A parabolic quantum dot with Rashba coupling in a magnetic field

An electron in the continuum plane has H = ½π² + 2r² + 2(σ_xπ_y − σ_yπ_x) − 0.1σ_z, with π = p + 1.5(−y, x) for a field B = 3, Pauli matrices σ and ħ = m = e = 1. Enclose E, the lowest level with J = L_z + σ_z/2 = −5/2.

Bounds, including intermediate ones, are rounded outwards (lower ones down, upper ones up). Relative gaps and percentages come from the printed numbers.

The Fock–Darwin frequencies are Ω = √(4 + 2.25) = 2.5 and Ω ± B/2 = 4 and 1. With n₊ and n₋ circular quanta, L_z = n₊ − n₋ and the energy is 2.5 + 4n₊ + n₋ − 0.1σ_z. The coupling raises n₊ while turning ↑ to ↓, with the squared element (2·4)²(n₊ + 1)/2.5 = 25.6(n₊ + 1), and raises n₋ while turning ↓ to ↑, with 1.6(n₋ + 1). The sector is a chain with energies aᵢ and bonds bᵢ from i to i + 1:
i | n₊, n₋, spin | aᵢ | bᵢ²
0 | 0, 2, ↓ | 4.6 | 4.8
1 | 0, 3, ↑ | 5.4 | 25.6
2 | 1, 3, ↓ | 9.6 | 6.4
3 | 1, 4, ↑ | 10.4 | 51.2
4 | 2, 4, ↓ | 14.6 | 8
5 | 2, 5, ↑ | 15.4 | 76.8
6 | 3, 5, ↓ | 19.6 | 9.6
7 | 3, 6, ↑ | 20.4 | 102.4
8 | 4, 6, ↓ | 24.6 | 11.2
9 | 4, 7, ↑ | 25.4 | 128

Read as a gauge field, the coupling costs 4, and the diamagnetic inequality gives H ≥ 2 − 4 − 0.1 = −2.1. Completing a square on each mode instead leaves 2.5 − 0.1 − 6.4 for ↑ and 2.5 + 0.1 − 1.6 for ↓, so H ≥ −4.

Cutting the chain gives upper bounds. For lower bounds, Cauchy–Schwarz trades each bond b of the tail for shifts −w and −b²/w of its two sites. If the tail then stays above ε, there are at most as many levels below ε as negative pivots dᵢ = aᵢ − ε − bᵢ²/dᵢ₊₁.

Keep 4 sites, with w alternating between 5.2 and 0.87 from b₃ on. Site 4 becomes 14.6 − 0.87 − 51.2/5.2 ≥ 3.88, and site 5 becomes 15.4 − 5.2 − 8/0.87 ≥ 1.00. Every two sites these rise by 0.077 and 3.2. At ε = 0.72:
  d₃ = 9.68 − 5.2 ≈ 4.48
  d₂ = 8.88 − 6.4/4.48 ≈ 7.4514
  d₁ = 4.68 − 25.6/7.4514 ≈ 1.2444
  d₀ = 3.88 − 4.8/1.2444 ≈ 0.023
With no negative pivots, E ≥ 0.72. The plain cut at ε = 0.91 has
  d₃ = 9.49
  d₂ = 8.69 − 6.4/9.49 ≈ 8.0156
  d₁ = 4.49 − 25.6/8.0156 ≈ 1.2962
  d₀ = 3.69 − 4.8/1.2962 ≈ −0.013
With one negative pivot, E ≤ 0.91.

Keep 8 sites, with w alternating between 5.2 and 0.58 from b₇ on. Site 8 becomes 24.6 − 0.58 − 102.4/5.2 ≥ 4.327692, and site 9 becomes 25.4 − 5.2 − 11.2/0.58 ≥ 0.889655. Every two sites these rise by 0.077 and 2.2. At ε = 0.799846:
  d₇ = 19.600154 − 5.2 ≈ 14.400154
  d₆ = 18.800154 − 9.6/14.400154 ≈ 18.1334945
  d₅ = 14.600154 − 76.8/18.1334945 ≈ 10.3648975
  d₄ = 13.800154 − 8/10.3648975 ≈ 13.0283181
  d₃ = 9.600154 − 51.2/13.0283181 ≈ 5.670253025
  d₂ = 8.800154 − 6.4/5.670253025 ≈ 7.671456573
  d₁ = 4.600154 − 25.6/7.671456573 ≈ 1.263108452
  d₀ = 3.800154 − 4.8/1.263108452 ≈ 0.0000053
With no negative pivots, E ≥ 0.799846. The plain cut at ε = 0.799890 has
  d₇ = 19.60011
  d₆ = 18.80011 − 9.6/19.60011 ≈ 18.31031683
  d₅ = 14.60011 − 76.8/18.31031683 ≈ 10.405753304
  d₄ = 13.80011 − 8/10.405753304 ≈ 13.031304536
  d₃ = 9.60011 − 51.2/13.031304536 ≈ 5.671109656
  d₂ = 8.80011 − 6.4/5.671109656 ≈ 7.67158306
  d₁ = 4.60011 − 25.6/7.67158306 ≈ 1.26311947
  d₀ = 3.80011 − 4.8/1.26311947 ≈ −0.0000056
With one negative pivot, E ≤ 0.799890.

In exact arithmetic, with gaps relative to the oscillator energy 2.5:
sites | first w | lower | upper | relative gap | seconds
1 | 5.3 | −0.8 | 4.7 | 2.2 | 0.02
2 | 5.2 | −0.8 | 2.8 | 1.4 | 0.05
3 | 1.5 | 0.70 | 1.06 | 0.14 | 0.05
4 | 5.2 | 0.72 | 0.91 | 0.076 | 0.04
5 | 0.87 | 0.798 | 0.810 | 0.0048 | 0.05
6 | 5.2 | 0.7987 | 0.8029 | 0.0017 | 0.04
8 | 5.2 | 0.799846 | 0.799890 | 1.8e-5 | 0.04
10 | 5.2 | 0.79985527 | 0.79985551 | 9.6e-8 | 0.04

The eigenstate's weights on sites 0 to 7 are about 0.1766, 0.5312, 0.2310, 0.0460, 0.0139, 0.0010, 2.4e-4 and 1.0e-5 (uncertified). They give ⟨σ_z⟩ ≈ 0.156. Second-order perturbation theory from site 0 gives 4.6 − 4.8/0.8 ≈ −1.400, which is below the best lower bound by 88% of 2.5.

The lowest level at six values of J:
J | without the coupling | lower | upper
3/2 | 6.4 | 0.92905 | 0.92906
1/2 | 2.4 | −1.09434 | −1.09433
−1/2 | 2.6 | −0.53383 | −0.53382
−3/2 | 3.6 | 0.10898 | 0.10899
−5/2 | 4.6 | 0.79985 | 0.79986
−7/2 | 5.6 | 1.52327 | 1.52328
Of these, J = 1/2 is the lowest.